Anticommuting sets for six Majorana fermions with seven couplings

The γᵢ are Hermitian, with γᵢγⱼ + γⱼγᵢ = 2δᵢⱼ, and act on 8 states, of both fermion parities. A string is a Hermitian product such as iγ₁γ₂, and squares to 1. Enclose the lowest eigenvalue E₀ of
  (a) H = −3γ₁γ₂γ₄γ₅ − γ₁γ₂γ₅γ₆ + 3γ₁γ₃γ₄γ₆ + γ₁γ₄γ₅γ₆ − 2γ₂γ₃γ₄γ₆ − γ₂γ₃γ₅γ₆ − 2γ₃γ₄γ₅γ₆
  (b) H = 2γ₁γ₂γ₄γ₅ − γ₁γ₂γ₅γ₆ + 2γ₁γ₃γ₄γ₆ − γ₁γ₄γ₅γ₆ + γ₂γ₃γ₄γ₆ − 2γ₂γ₃γ₅γ₆ − 2γ₃γ₄γ₅γ₆
  (c) H = 4γ₁γ₂γ₄γ₅ − 2γ₁γ₂γ₅γ₆ + 2γ₁γ₃γ₄γ₆ + γ₁γ₄γ₅γ₆ + 2γ₂γ₃γ₄γ₆ − γ₂γ₃γ₅γ₆ − 2γ₃γ₄γ₅γ₆

Bounds are rounded outwards (lower ones down, upper ones up). Percentages come from the rounded numbers as printed.

(a) Giving each term its own lowest eigenvalue, E₀ ≥ −13. These terms anticommute:
  γ₁γ₂γ₄γ₅ with γ₁γ₂γ₅γ₆, γ₁γ₄γ₅γ₆
  γ₁γ₂γ₅γ₆ with γ₁γ₄γ₅γ₆, γ₂γ₃γ₅γ₆
  γ₁γ₃γ₄γ₆ with γ₁γ₄γ₅γ₆, γ₂γ₃γ₄γ₆, γ₃γ₄γ₅γ₆
  γ₁γ₄γ₅γ₆ with γ₃γ₄γ₅γ₆
  γ₂γ₃γ₄γ₆ with γ₂γ₃γ₅γ₆, γ₃γ₄γ₅γ₆
  γ₂γ₃γ₅γ₆ with γ₃γ₄γ₅γ₆
A sum Σ aP of mutually anticommuting strings squares to Σ a², so it is at least −√(Σ a²). Splitting the terms into such groups,
  −3γ₁γ₂γ₄γ₅ − γ₁γ₂γ₅γ₆ + γ₁γ₄γ₅γ₆ ≥ −√(9 + 1 + 1) = −√11
  3γ₁γ₃γ₄γ₆ − 2γ₂γ₃γ₄γ₆ − 2γ₃γ₄γ₅γ₆ ≥ −√(9 + 4 + 4) = −√17
  −γ₂γ₃γ₅γ₆ ≥ −1
and E₀ ≥ −1 − √11 − √17 ≥ −8.4398.

Putting a = ⟨P⟩ gives Σ⟨P⟩² ≤ 1 on any such set. These inequalities can be added with weights, even where the sets overlap. The weighted sets
  3 × {γ₁γ₂γ₄γ₅, γ₁γ₂γ₅γ₆, γ₁γ₄γ₅γ₆}
  3 × {γ₁γ₃γ₄γ₆, γ₂γ₃γ₄γ₆, γ₃γ₄γ₅γ₆}
  1 × {γ₂γ₃γ₄γ₆, γ₂γ₃γ₅γ₆, γ₃γ₄γ₅γ₆}
add up to 3⟨γ₁γ₂γ₄γ₅⟩² + 3⟨γ₁γ₂γ₅γ₆⟩² + 3⟨γ₁γ₃γ₄γ₆⟩² + 3⟨γ₁γ₄γ₅γ₆⟩² + 4⟨γ₂γ₃γ₄γ₆⟩² + ⟨γ₂γ₃γ₅γ₆⟩² + 4⟨γ₃γ₄γ₅γ₆⟩² ≤ 7. By Cauchy–Schwarz, with each squared coupling divided by its coefficient in that sum,
  ⟨H⟩² ≤ 7·(9/3 + 1/3 + 9/3 + 1/3 + 4/4 + 1 + 4/4) = 203/3,
so E₀ ≥ −8.2260.

For an upper bound, start from the uniform mixture with γ₁γ₂γ₄γ₅ = γ₂γ₃γ₄γ₆ = 1. With c = cos θ and s = sin θ, U = exp(iθG/2) has U†PU = cP + i·sPG if P anticommutes with G. Apply U in turn for
  G = iγ₄γ₅, c₁ = 21/29, s₁ = −20/29
  G = iγ₂γ₅, c₂ = 21/29, s₂ = 20/29
  G = iγ₄γ₆, c₃ = 12/13, s₃ = −5/13
Only products of the fixed strings have nonzero means in the starting state, so ⟨γ₁γ₂γ₄γ₅⟩ = c₃ = 12/13, ⟨γ₁γ₂γ₅γ₆⟩ = −s₃ = 5/13, ⟨γ₁γ₃γ₄γ₆⟩ = s₁ = −20/29, ⟨γ₁γ₄γ₅γ₆⟩ = 0, ⟨γ₂γ₃γ₄γ₆⟩ = c₁c₂ = 441/841, ⟨γ₂γ₃γ₅γ₆⟩ = s₁c₃ = −240/377, ⟨γ₃γ₄γ₅γ₆⟩ = c₁s₂ = 420/841. This gives ⟨H⟩ = −3·(12/13) − 5/13 + 3·(−20/29) − 2·(441/841) + 240/377 − 2·(420/841) = −5579/841 ≤ −6.6337.

Hence −8.2260 ≤ E₀ ≤ −6.6337, a gap of 24% of the trial energy's depth below the spectrum's mean (at 0). Numerically (uncertified) E₀ ≈ −6.7417, so the lower bound has 93% of the slack.

(b) Term by term, E₀ ≥ −11. Grouping the terms,
  2γ₁γ₂γ₄γ₅ − γ₁γ₂γ₅γ₆ − γ₁γ₄γ₅γ₆ ≥ −√(4 + 1 + 1) = −√6
  γ₂γ₃γ₄γ₆ − 2γ₂γ₃γ₅γ₆ − 2γ₃γ₄γ₅γ₆ ≥ −√(1 + 4 + 4) = −3
  2γ₁γ₃γ₄γ₆ ≥ −2
and E₀ ≥ −5 − √6 ≥ −7.4495.

The weighted sets
  2 × {γ₁γ₂γ₄γ₅, γ₁γ₂γ₅γ₆, γ₁γ₄γ₅γ₆}
  1 × {γ₁γ₃γ₄γ₆, γ₂γ₃γ₄γ₆, γ₃γ₄γ₅γ₆}
  1 × {γ₁γ₃γ₄γ₆, γ₁γ₄γ₅γ₆, γ₃γ₄γ₅γ₆}
  2 × {γ₂γ₃γ₄γ₆, γ₂γ₃γ₅γ₆, γ₃γ₄γ₅γ₆}
add up to 2⟨γ₁γ₂γ₄γ₅⟩² + 2⟨γ₁γ₂γ₅γ₆⟩² + 2⟨γ₁γ₃γ₄γ₆⟩² + 3⟨γ₁γ₄γ₅γ₆⟩² + 3⟨γ₂γ₃γ₄γ₆⟩² + 2⟨γ₂γ₃γ₅γ₆⟩² + 4⟨γ₃γ₄γ₅γ₆⟩² ≤ 6. By Cauchy–Schwarz,
  ⟨H⟩² ≤ 6·(4/2 + 1/2 + 4/2 + 1/3 + 1/3 + 4/2 + 4/4) = 49,
so E₀ ≥ −7.

For an upper bound, start from the uniform mixture with γ₁γ₂γ₄γ₅ = −1, γ₂γ₃γ₅γ₆ = 1. Apply U in turn for
  G = iγ₂γ₄, c₁ = 15/17, s₁ = −8/17
  G = iγ₄γ₆, c₂ = 24/25, s₂ = 7/25
  G = iγ₂γ₆, c₃ = 24/25, s₃ = −7/25
  G = iγ₄γ₅, c₄ = 24/25, s₄ = 7/25
Then ⟨γ₁γ₂γ₄γ₅⟩ = −c₂c₃ = −576/625, ⟨γ₁γ₂γ₅γ₆⟩ = s₂c₄ = 168/625, ⟨γ₁γ₃γ₄γ₆⟩ = −c₁c₃c₄ + s₁s₂s₃c₄ = −206592/265625, ⟨γ₁γ₄γ₅γ₆⟩ = −c₂s₃ = 168/625, ⟨γ₂γ₃γ₄γ₆⟩ = −c₁c₂s₄ = −504/2125, ⟨γ₂γ₃γ₅γ₆⟩ = c₁c₂c₄ = 1728/2125, ⟨γ₃γ₄γ₅γ₆⟩ = −s₁c₃ − c₁s₂s₃ = 1107/2125. This gives ⟨H⟩ = 2·(−576/625) − 168/625 + 2·(−206592/265625) − 168/625 − 504/2125 − 2·(1728/2125) − 2·(1107/2125) ≤ −6.8417.

Hence −7 ≤ E₀ ≤ −6.8417, a gap of 2.3% of the trial energy's depth below the spectrum's mean (at 0). Numerically E₀ ≈ −6.8765, so the lower bound has 78% of the slack.

(c) Term by term, E₀ ≥ −14. Grouping the terms,
  4γ₁γ₂γ₄γ₅ − 2γ₁γ₂γ₅γ₆ + γ₁γ₄γ₅γ₆ ≥ −√(16 + 4 + 1) = −√21
  2γ₁γ₃γ₄γ₆ + 2γ₂γ₃γ₄γ₆ − 2γ₃γ₄γ₅γ₆ ≥ −√(4 + 4 + 4) = −2√3
  −γ₂γ₃γ₅γ₆ ≥ −1
and E₀ ≥ −1 − 2√3 − √21 ≥ −9.0467.

The weighted sets
  7 × {γ₁γ₂γ₄γ₅, γ₁γ₂γ₅γ₆, γ₁γ₄γ₅γ₆}
  4 × {γ₁γ₃γ₄γ₆, γ₂γ₃γ₄γ₆, γ₃γ₄γ₅γ₆}
  2 × {γ₂γ₃γ₄γ₆, γ₂γ₃γ₅γ₆, γ₃γ₄γ₅γ₆}
add up to 7⟨γ₁γ₂γ₄γ₅⟩² + 7⟨γ₁γ₂γ₅γ₆⟩² + 4⟨γ₁γ₃γ₄γ₆⟩² + 7⟨γ₁γ₄γ₅γ₆⟩² + 6⟨γ₂γ₃γ₄γ₆⟩² + 2⟨γ₂γ₃γ₅γ₆⟩² + 6⟨γ₃γ₄γ₅γ₆⟩² ≤ 13. By Cauchy–Schwarz,
  ⟨H⟩² ≤ 13·(16/7 + 4/7 + 4/4 + 1/7 + 4/6 + 1/2 + 4/6) = 455/6,
so E₀ ≥ −8.7083.

For an upper bound, start from the uniform mixture with γ₁γ₂γ₄γ₅ = γ₂γ₃γ₄γ₆ = −1. Apply U in turn for
  G = iγ₄γ₅, c₁ = 3/5, s₁ = −4/5
  G = iγ₂γ₅, c₂ = 21/29, s₂ = −20/29
  G = iγ₄γ₆, c₃ = 12/13, s₃ = 5/13
Then ⟨γ₁γ₂γ₄γ₅⟩ = −c₃ = −12/13, ⟨γ₁γ₂γ₅γ₆⟩ = s₃ = 5/13, ⟨γ₁γ₃γ₄γ₆⟩ = s₁ = −4/5, ⟨γ₁γ₄γ₅γ₆⟩ = 0, ⟨γ₂γ₃γ₄γ₆⟩ = −c₁c₂ = −63/145, ⟨γ₂γ₃γ₅γ₆⟩ = −s₁c₃ = 48/65, ⟨γ₃γ₄γ₅γ₆⟩ = −c₁s₂ = 12/29. This gives ⟨H⟩ = 4·(−12/13) − 2·(5/13) + 2·(−4/5) + 2·(−63/145) − 48/65 − 2·(12/29) = −1232/145 ≤ −8.4965.

Hence −8.7083 ≤ E₀ ≤ −8.4965, a gap of 2.5% of the trial energy's depth below the spectrum's mean (at 0). Numerically E₀ ≈ −8.5859, so the lower bound has 58% of the slack.